Bottom of the lowest band, from local energies, in a tetragonal lattice with space group P4₂/nbc

A particle in the infinite continuum has H = −∇² + V, where

V = −C₁ + C₂
C₁ = cos 2x cos z − cos 2y cos z
C₂ = sin 2x cos y sin z + cos x sin 2y sin z

The coordinates are the phases bᵢ·r of the cell's reciprocal basis, so ∇² = ∂x² + ∂y² + 0.25∂z², with energies in units of ħ²b₁²/2m. Reciprocal vectors G = (h, j, l) have integer entries, and |G|² = h² + j² + 0.25l². Bound the least energy E₀, which is measured from V's mean.

Bounds and percentage ranges are rounded outwards (lower limits down, upper ones up). Percentages come from the printed numbers.

Term by term V ≥ −(1×2 + 1×2) = −4, and subdividing the cell proves V ≥ v = −2.01. To improve on E₀ ≥ −2.01, write H = (∇ + ∇S)†·(∇ + ∇S) + ε, with S real and periodic. Here ε = V + ∇²S − |∇S|² is the local energy of exp(−S). The first term is nonnegative and annihilates exp(−S), so min ε ≤ E₀ ≤ max ε (Barta).

Build S from C₁ and C₂. Each symmetrized wave C below has −∇²C = tC, so its coefficient in ∇Cᵢ·∇Cⱼ is that in CᵢCⱼ times (tᵢ + tⱼ − t)/2.

wave | t | size at most
C₁ | 4.25 | 2
C₂ | 5.25 | 2
C₃ = cos 2z | 1 | 1
C₄ = sin x sin y | 2 | 1
C₅ = sin x sin y cos 2z | 3 | 1
C₆ = cos 2x + cos 2y | 4 | 2
C₇ = cos 2x cos 2z + cos 2y cos 2z | 5 | 2
C₈ = sin 2x cos y sin 2z − cos x sin 2y sin 2z | 6 | 2
C₉ = cos 2x cos 2y | 8 | 1
C₁₀ = cos 2x cos 2y cos 2z | 9 | 1
C₁₁ = sin 3x sin y + sin x sin 3y | 10 | 2
C₁₂ = sin 3x sin y cos 2z + sin x sin 3y cos 2z | 11 | 2
C₁₃ = cos 3x sin 2y sin 2z − sin 2x cos 3y sin 2z | 14 | 2
C₁₄ = cos 4x + cos 4y | 16 | 2
C₁₅ = cos 4x cos 2z + cos 4y cos 2z | 17 | 2
C₁₆ = sin 4x cos y sin 2z − cos x sin 4y sin 2z | 18 | 2
C₁₇ = sin 3x sin 3y | 18 | 1
C₁₈ = sin 3x sin 3y cos 2z | 19 | 1
C₁₉ = cos 4x cos 2y + cos 2x cos 4y | 20 | 2
C₂₀ = cos 4x cos 2y cos 2z + cos 2x cos 4y cos 2z | 21 | 2

C₁² = 1/2 + (1/2) C₃ − C₉ − C₁₀ + (1/4) C₁₄ + (1/4) C₁₅, so |∇C₁|² = 17/8 + (15/8) C₃ − (1/4) C₉ + (1/4) C₁₀ − (15/16) C₁₄ − (17/16) C₁₅
C₁C₂ = −(1/4) C₈ + (1/4) C₁₃ + (1/4) C₁₆, so ∇C₁·∇C₂ = −(7/16) C₈ − (9/16) C₁₃ − (17/16) C₁₆
C₂² = 1/4 − (1/4) C₃ + (1/4) C₄ − (1/4) C₅ + (1/8) C₆ − (1/8) C₇ + (1/4) C₁₁ − (1/4) C₁₂ − (1/8) C₁₄ + (1/8) C₁₅ + (1/4) C₁₇ − (1/4) C₁₈ − (1/8) C₁₉ + (1/8) C₂₀, so |∇C₂|² = 21/16 − (19/16) C₃ + (17/16) C₄ − (15/16) C₅ + (13/32) C₆ − (11/32) C₇ + (1/16) C₁₁ + (1/16) C₁₂ + (11/32) C₁₄ − (13/32) C₁₅ − (15/16) C₁₇ + (17/16) C₁₈ + (19/32) C₁₉ − (21/32) C₂₀

For S = s₁C₁ + s₂C₂, ε has mean −2.125 s₁² − 1.3125 s₂², and its terms include C₁ times −1 − 4.25 s₁ and C₂ times 1 − 5.25 s₂.

The coefficients −4/17 and 4/21 would make ∇²S cancel V. Tuned for a term-by-term estimate, S = −0.23 C₁ + 0.19 C₂ gives
ε = −0.15979375 − 0.0225 C₁ + 0.0025 C₂ − 0.05631875 C₃ − 0.03835625 C₄ + 0.03384375 C₅ − 0.014665625 C₆ + 0.012409375 C₇ − 0.0382375 C₈ + 0.013225 C₉ − 0.013225 C₁₀ − 0.00225625 C₁₁ − 0.00225625 C₁₂ − 0.0491625 C₁₃ + 0.037184375 C₁₄ + 0.070871875 C₁₅ − 0.0928625 C₁₆ + 0.03384375 C₁₇ − 0.03835625 C₁₈ − 0.021434375 C₁₉ + 0.023690625 C₂₀.
The waves add up to at most 1.0073 in size, so E₀ ≥ −1.168.

Tuned for the true minimum, S = −0.2 C₁ + 0.17 C₂ gives
ε = −0.12293125 − 0.15 C₁ + 0.1075 C₂ − 0.04068125 C₃ − 0.03070625 C₄ + 0.02709375 C₅ − 0.011740625 C₆ + 0.009934375 C₇ − 0.02975 C₈ + 0.01 C₉ − 0.01 C₁₀ − 0.00180625 C₁₁ − 0.00180625 C₁₂ − 0.03825 C₁₃ + 0.027565625 C₁₄ + 0.054240625 C₁₅ − 0.07225 C₁₆ + 0.02709375 C₁₇ − 0.03070625 C₁₈ − 0.017159375 C₁₉ + 0.018965625 C₂₀.
Subdivision proves −0.413 ≤ ε ≤ 0.31 everywhere.

Since min ε is concave in S, it can be maximized numerically, and then proved by subdivision. The listed waves join S in order of their terms' sizes in the last ε above. The shortfall is measured from the upper end of −0.16586 ≤ E₀ ≤ −0.16585, which Ritz's method and a Schur complement give in 489 fully symmetric functions (the ground state is positive, so it has that symmetry).

waves in S | rounded coefficients of C₁, C₂ | E₀ ≥ | relative shortfall | time
C₁ and C₂ | −0.20, 0.17 | −0.413 | 149% | 0.3 s
+ C₁₅, C₁₆ | −0.22, 0.17 | −0.327 | 97% | 0.5 s
+ C₈, C₁₃, C₁₄ | −0.23, 0.18 | −0.249 | 50% | 0.5 s
+ C₃, C₄, C₁₈, C₁₉, C₂₀ | −0.23, 0.18 | −0.214 | 29% | 0.6 s
+ C₅, C₆, C₇, C₉, C₁₀, C₁₁, C₁₂, C₁₇ | −0.23, 0.19 | −0.192 | 16% | 0.6 s
+ 20 more from the previous row's ε | −0.23, 0.19 | −0.1713 | 3.3% | 1.8 s

Add one wave to C₁ and C₂ and optimize again, for six of the 18 others. C₃ with a rounded coefficient of −0.074 gives E₀ ≥ −0.375 (removing 15% of the shortfall), C₈ with −0.0050 gives −0.398 (6.1%), C₁₃ with −0.0024 gives −0.398 (6.1%), C₁₄ with 0.0028 gives −0.352 (25%) and C₁₅ with 0.0045 gives −0.369 (18%). C₁₆ removes little or nothing.

Second-order perturbation theory gives −1²×(1/2)/4.25 − 1²×(1/4)/5.25 ≈ −0.165266, which is provably too high, by 0.35% to 0.36% of |E₀|.